Moment hierarchy for the spin-1/2 anisotropic XY model on the doubled face-centred cubic lattice, J = (1, 1), η = 0.25

Spins 1/2 with Pauli matrices X, Y, Z sit on the infinite doubled face-centred cubic lattice (two copies, or layers, joined site by site). Its 3D cell has two sites (A1, A2), and A1(1,0,0) is A1 shifted by (1,0,0) cells. Each cell's 13 bonds form two symmetry classes:
class 1, J₁ = 1: A1–A1(1,0,0), A1–A1(0,1,0), A1–A1(0,0,1), A1–A1(1,−1,0), A1–A1(1,0,1), A1–A1(0,1,1), A2–A2(1,0,0), A2–A2(0,1,0), A2–A2(0,0,1), A2–A2(1,−1,0), A2–A2(1,0,1), A2–A2(0,1,1) (in a layer, making separate nets)
class 2, J₂ = 1: A1–A2 (rungs, making dimers)
H = Σ J (XᵢXⱼ + η YᵢYⱼ) counts each bond once, with η = 0.25. Bound the ground-state energy per site, e.

Bounds and proved ranges are rounded outwards (lower ends down, upper ends up). Gaps and percentages come from the printed numbers.

Let x₁, x₂ be the means of ⟨XX⟩ over each class and y₁, y₂ those of ⟨YY⟩ over each class. Then e = 6x₁ + 0.5 x₂ + 1.5 y₁ + 0.125 y₂. One bond splits into blocks with ZZ = −1 and 1, with levels −1.25, 1.25, −0.75, 0.75. Term by term, e ≥ −(13/2) × 1.25 = −8.1250.

Any state bounds e from above. These repeat a unit along the given cell vectors, perhaps with commuting or disjoint gates on top, so that interval arithmetic can evaluate them on the infinite lattice.
optimized unit | repeated by | e ≤
four unentangled spins | (1,0,0) (1,−1,1) (0,1,1) | −2.5 + 10⁻⁶
four spins with 26 commuting gates exp(−iθSᶻSᶻ), one a bond, in local axes | (1,0,0) (1,−1,1) (0,1,1) | −2.5206
one 16-site cluster | (2,0,0) (1,0,2) (1,−2,0) | −2.5093
one 16-site cluster joined by four 4-site gates | (2,0,0) (1,0,2) (1,−2,0) | −2.5145

The matrix ⟨P†Q⟩ over any list of operators is positive semidefinite in every state. A ground state averaged over symmetries keeps its energy, so entries can be equated under translations and 96 point operations, and many vanish or coincide by spin symmetries and time reversal. Optimizing over the remaining entries, or moments, is a semidefinite program, whose dual certificate is verified in interval arithmetic. The list is centred on A1, with 1 included, and reach is the sum of an operator's sites' distances from the centre, in bonds. For example, with A1, A1(1,0,0), A2, A1(−1,0,0) as sites 0 to 3, the matrix's real part includes
P \ Q | X₀ | X₁ | X₂ | iZ₀Y₂ | iZ₀Y₃
X₀ | 1 | x₁ | x₂ | y₂ | y₁
X₁ | x₁ | 1 | ⟨X₁X₂⟩ | 0 | 0
X₂ | x₂ | ⟨X₁X₂⟩ | 1 | −⟨Z₀Z₂⟩ | 0
iZ₀Y₂ | y₂ | 0 | −⟨Z₀Z₂⟩ | 1 | ⟨Y₂Y₃⟩
iZ₀Y₃ | y₁ | 0 | 0 | ⟨Y₂Y₃⟩ | 1

rung | operators added (how many) | moments | e ≥ | relative gap to −2.5206 | uncertified x₁, x₂, y₁, y₂ | seconds
1 | X, Y, Z to reach 1 (42); H's own bond strings to reach 1 (26) | 18 | −2.6962 | 7.0% | −0.32, −0.92, −0.18, −0.39 | <0.1
2 | X, Y, Z to reach 3 (606); H's own bond strings to reach 2 (74) | 227 | −2.6677 | 5.8% | −0.32, −0.93, −0.16, −0.36 | 1
3 | other Pauli strings on bonds to reach 2 (259) | 381 | −2.5282 | 0.30% | −0.33, −0.99, −0.03, −0.05 | 3
4 | H's own bond strings to reach 3 (290) | 761 | −2.5282 | 0.30% | −0.33, −0.99, −0.03, −0.05 | 5

Starting from rung 3's −2.5282, each group of operators is either dropped or extended by one shell:
operators | e ≥ if dropped | next reach (how many) | moments | e ≥ if extended
X, Y, Z | −2.6348 | not run | – | –
H's own bond strings | −2.5282 | 3 (290) | 761 | −2.5282
other Pauli strings on bonds | −2.6677 | not run | – | –
Dropping other Pauli strings on bonds costs most, 0.1395 or 1836% of that rung's gap.

Rung 3 raises the −8.1250 found by hand to −2.5282, with a separate certificate that isn't printed. So −2.5282 ≤ e ≤ −2.5206, which is 0.0206 to 0.0282 below the unentangled state's −2.5. Minimizing and maximizing a mean under rung 3 and e ≤ −2.5206 bounds it too.
symmetry-averaged mean | rung 4, uncertified | best trial state | proved range
x₁ | −0.330 | −0.331 | −0.333 to −0.324
x₂ | −0.988 | −0.992 | −0.998 to −0.965
y₁ | −0.033 | −0.024 | not run
y₂ | −0.051 | −0.031 | −0.128 to 0.028
XX on A1–A1(1,1,1) (2 steps) | 0.508 | not run | 0.320 to 0.997
XX on A1–A2(1,0,0) (2 steps) | 0.329 | not run | 0.321 to 0.333
XX on A1–A2(1,1,1) (3 steps) | −0.508 | not run | −0.997 to −0.315
XX on A1–A2(1,1,0) (3 steps) | −0.149 | not run | not run

At other values of η, rung 3 and a state with commuting gates, its repeating unit and angles chosen afresh for each row, give these bounds, beside the rung's uncertified means:
η | e ≥ | e ≤ | relative gap | x₁ | x₂ | y₁ | y₂ | XX on A1–A1(1,1,1)
−0.35 | −2.7104 | −2.5515 | 6.2% | −0.18 | −0.46 | 0.62 | 0.62 | 0.24
−0.15 | −2.5122 | −2.5087 | 0.14% | −0.33 | −0.99 | 0.03 | 0.03 | 0.51
0.05 | −2.5012 | −2.5008 | 0.016% | −0.33 | −1.00 | −0.01 | −0.01 | 0.52
0.45 | −2.5909 | −2.5623 | 1.1% | −0.32 | −0.96 | −0.06 | −0.11 | 0.49
0.65 | −2.6977 | −2.6215 | 2.9% | −0.30 | −0.89 | −0.10 | −0.20 | 0.45
1.05 | −3.1533 | −2.8741 | 9.7% | −0.19 | −0.51 | −0.23 | −0.62 | 0.27